A strict-correlation bound on the ground state of two electrons hopping on 10 sites of a simple cubic lattice

A finite lattice model has two spin-½ electrons, at most two per site. The sites are A (0,1,0), B (1,1,0), C (1,0,1), D (0,1,1), E (1,1,1), F (2,1,1), G (0,0,2), H (0,1,2), J (1,1,2), K (1,2,2). The Coulomb pair energy 60/r is rounded to w = 60, 42, 35, 30, 27, 24 at squared distances r² = 1, 2, 3, 4, 5, 6. A pair on one site has w = 90. A trap 18r² around E gives the rounded site energies v = A 36, B 18, C 18, D 18, E 0, F 18, G 54, H 36, J 18, K 36. With n_i counting the particles on site i, the Hamiltonian is Ĥ = T + Σ v_i n_i + W, where W is the total repulsion and T hops with amplitude −t = −3 along the bonds AB, AD, BE, CE, DE, DH, EF, EJ, GH, HJ, JK. E₀ is its lowest eigenvalue.

Bounds are rounded outwards (lower ones down, upper ones up). Gaps come from the printed numbers.

The pair energies are
   A  B  C  D  E  F  G  H  J  K
A 90 60 35 60 42 27 27 30 27 24
B    90 42 42 60 42 24 27 30 27
C       90 42 60 42 42 35 42 27
D          90 60 30 42 60 42 35
E             90 60 35 42 60 42
F                90 24 27 42 35
G                   90 60 42 27
H                      90 60 42
J                         90 60
K                            90

Upper bounds. Without hopping, a best configuration (list of occupied sites) is BJ, with repulsion 30 and site energy 36, so E₀ ≤ 66. A trial vector from diagonalizing 100 states of least |S_z| gives E₀ ≤ 61.70, with ⟨n⟩ = A 0.06, B 0.51, C 0.03, D 0.27, E 0.30, F 0.25, G 0.0008, H 0.06, J 0.51, K 0.02 (rounding makes them total 2.01). Gaps are relative to the 4.30 that hopping gains.

Lower bounds. For any potential u, Ĥ = (T + Σ (v_i + u_i) n_i) + (W − Σ u_i n_i). The first part describes free fermions, and is at least the sum of its lowest filled levels, which are rounded down here. The second is classical, and is at least its minimum over the 55 configurations.
1. Take u = 0. The filled levels sum to −2·2.27 = −4.54. The classical minimum is 24, at AK (tied with BG and FG). So E₀ ≥ 19.46 (gap 982%).
2. Take u = −v, which leaves bare hopping. The filled levels sum to −2·8.19 = −16.38. The classical minimum is 30 + 36 = 66, at BJ (tied with DF). So E₀ ≥ 49.62 (gap 281%).
3. Take the mean field of the trial occupations, Σ_{j≠i} w_ij ⟨n_j⟩ + 45⟨n_i⟩, rounded and shifted: u = (17, 16, 20, 21, 45, 16, 0, 17, 17, 12). The filled levels sum to 2·31.20 = 62.40. The classical minimum is 42 − 62 = −20, at AE (tied with EH). So E₀ ≥ 42.40 (gap 449%).
4. Maximize over u, which is Kohn–Sham theory with the strictly correlated functional, and round: u = (7, 20, 25, 22.5, 46, 18.5, 0, 7, 21, 7). The filled levels sum to 2·33.29 = 66.58. The classical minimum is 42 − 53 = −11, at AE (tied with BJ, CE, DF, EG, EH and EK). So E₀ ≥ 55.58 (gap 142%).

Before u is rounded, mixtures of the free ground states and of the classical minima share one density, A 0.13, B 0.36, C 0.03, D 0.30, E 0.34, F 0.30, G 0.003, H 0.14, J 0.36, K 0.04 (uncertified). The determinant of the filled levels is itself a trial state, with energy at most 72.9, which is worse than not hopping at all. The gap of 6.12 has two sources: the trial vector lies 3.33 above step 4's sum of levels and 2.79 above its classical minimum. Eight of the vector's likeliest configurations are
configuration | repulsion W | Σu | W − Σu above its minimum | probability
BJ | 30 | 41 | 0 | 0.391
DF | 30 | 41 | 0 | 0.176
EJ | 60 | 67 | 4 | 0.066
BE | 60 | 66 | 5 | 0.055
DE | 60 | 68.5 | 2.5 | 0.054
EF | 60 | 64.5 | 6.5 | 0.026
EH | 42 | 53 | 0 | 0.024
AJ | 27 | 28 | 10 | 0.022

Changing the hopping, with u optimized anew and each gap relative to that hopping's gain:
t | E₀ ≥, with u = 0 | E₀ ≥, best u | E₀ ≤ | gap
1 | 23.4 | 64.195 | 65.626 | 383%
3 | 19.4 | 55.58 | 61.70 | 142%
10 | −8.8 | 19.24 | 28.23 | 24%
30 | −111.3 | −88.99 | −77.96 | 7.7%
100 | −489.8 | −470.50 | −457.80 | 2.4%